Finite-size gap criteria for a qubit chain with a deformed cluster state

On an infinite chain with the states |0⟩, |1⟩, Ω has amplitudes ⋯A(s₁)A(s₂)⋯, where
A(0) = [[0,0], [1,1]]
A(1) = [[1,−1/9], [0,0]]
In H = Σhᵢ, each h projects 3 adjacent sites on the kernel of their density matrix in Ω. Bound the bulk gap Δ.

All bounds are rounded outwards (lower ones down, upper ones up). The factor after “at least” comes from the printed bounds, and is rounded down.

The entries of A(s₁)A(s₂)A(s₃) give the 3-site states that occur in Ω:
(1,1): −(1/9)|100⟩ − (1/9)|101⟩ − (1/9)|110⟩ + |111⟩
(1,2): −(1/9)|100⟩ + (1/81)|101⟩ − (1/9)|110⟩ − (1/9)|111⟩
(2,1): |000⟩ + |001⟩ − (1/9)|010⟩ + |011⟩
(2,2): |000⟩ − (1/9)|001⟩ − (1/9)|010⟩ − (1/9)|011⟩
They span 4 of 8 dimensions. Products of length 2 span all 2×2 matrices and 3 sites have exactly 4 zero-energy states. So on any longer stretch those differ only by their end indices, and Ω is the infinite chain's only one. The range of h is the orthogonal complement, spanned by these orthogonal vectors (squared norms in brackets):
φ₁ = |000⟩ + 9|010⟩ (82)
φ₂ = |001⟩ − |011⟩ (2)
φ₃ = |100⟩ − |110⟩ (2)
φ₄ = 9|101⟩ + |111⟩ (82)

H² is H plus anticommutators, and only those of overlapping terms can be negative. Projectors obey {h₁,h₂} ≥ −c(h₁ + h₂), where c² is the largest eigenvalue x < 1 of h₁h₂. Its distinct blocks with such an x above 0, with the inner products of the unnormalized vectors:
φ₁|0⟩, φ₂|0⟩ against |0⟩φ₁, |0⟩φ₃: [[1,9], [9,1]]; (1681x − 400)(x − 1) = 0; x = 400/1681
So c ≤ 20/41, and likewise 0 at distance 2: H² ≥ (1 − 2Σc)H gives Δ ≥ 1/41.

Finite-size criteria. Let εₘ be the least nonzero level of m consecutive terms. Here ε₉ ≥ 0.0721, so for weights wⱼ the translates of (Σwⱼhⱼ)² sum to at least ε₉(Σwⱼ)²H/9, by Cauchy–Schwarz. That sum counts the products of terms n apart with weight qₙ = Σwⱼwⱼ₊ₙ. Compared with q₂H², it lacks only products of commuting terms, which are ≥ 0, and h² = h and {h,h′} ≤ h² + h′² bound its excess.
Knabe's flat weights: w = (1, 1, 1, 1, 1, 1, 1, 1, 1), q = (9, 8, 7, 6, 5, 4, 3, 2, 1), so 7H² + 4H ≥ (9²/9)·0.0721H, which is empty unless ε₉ > 4/9.
Gosset and Mozgunov's j(m + 1 − j): w = (9, 16, 21, 24, 25, 24, 21, 16, 9), q = (3333, 3168, 2772, 2240, 1659, 1104, 634, 288, 81), so 2772H² + 1353H ≥ (165²/9)·0.0721H, which is empty unless ε₉ > 123/275.

The transfer map E(X) = ΣA(s)XA(s)ᵀ is [[81,−9,−9,1], [0,0,0,0], [0,0,0,0], [81,81,81,81]]/81 on X₁₁,X₁₂,X₂₁,X₂₂. From x²(9x − 8)(9x − 10) = 0 its top eigenvalue is λ = 10/9, with left eigenvector L = diag(9, 1) and right R = diag(1, 9). The next in modulus is 8/9, so the correlation length is 4.48.

Upper bound. Superpose, with phases zˣ = e^(ikx), the states in which site x has B in place of A, where B(0) = e₂₁ + e₂₂, B(1) = 0 in matrix units eᵢⱼ. A term of H feels only the copies with B under it, and each φ contributes:
φ | N = ⟨φ|BAA + zABA + z²AAB⟩ | tr(N†LNR)/‖φ‖²
φ₁ | ze₂₁ + ze₂₂ | 5/41
φ₂ | ze₂₁ − (1/9)ze₂₂ | 5/9
φ₃ | −(1/9)ze₁₁ − (1/9)ze₁₂ | 5/9
φ₄ | −ze₁₁ + (1/9)ze₁₂ | 5/41
The sum 500/369, over λ³tr(LR) = 2000/81, is the energy per site: 9/164 at k = 0. Less their component 1/2 along Ω, copies 0,1,2,3 sites apart overlap by 1/4, 1/5, 4/25, 16/125, and the Fourier sum of all overlaps is the squared norm per site, 9/4. So Δ ≤ 1/41. The single mode Σₓe^(ikx)(Oₓ − ⟨O⟩)Ω with O = |0⟩⟨0| and k = 0 gives 1/41. Optimizing B on 1, 2, 3, 4, 5, 6 sites (4, 8, 16, 32, 64, 128 parameters, 0.1 s) gives Δ ≤ 1/41, 1/41, 1/41, 1/41, 1/41, 1/41 at k = 0.

The lower bounds from each length follow, but no length makes a finite-size criterion positive. A semidefinite program also finds a γ for which H² − γH splits into positive m-term pieces and positive distant products, so Δ ≥ γ.
m | largest matrix | εₘ ≥ | unknowns in the program | γ | seconds
3 | 8 | 0.3101 | 24 | 0.0243902 | 0.03
4 | 16 | 0.2107 | – | not run | <0.01
5 | 32 | 0.1550 | – | not run | <0.01
6 | 64 | 0.1210 | – | not run | 0.02
7 | 128 | 0.0986 | – | not run | 0.04
8 | 256 | 0.0832 | – | not run | 0.2
9 | 512 | 0.0721 | – | not run | 1

So Δ = 1/41 exactly. The level ε₉ exceeds Δ by a factor of at least 2.9.

Multiplying A(1) by t and rebuilding h gives these brackets, from γ on 3 terms and B on 5 sites:
t | correlation length | Δ
1/3 | 0.452 | 0.228 to 0.766
1/2 | 0.711 | 0.0430 to 0.478
1 | 4.48 | 0.0243 to 0.0244
2 | 0.711 | 0.0430 to 0.478
3 | 0.452 | 0.228 to 0.766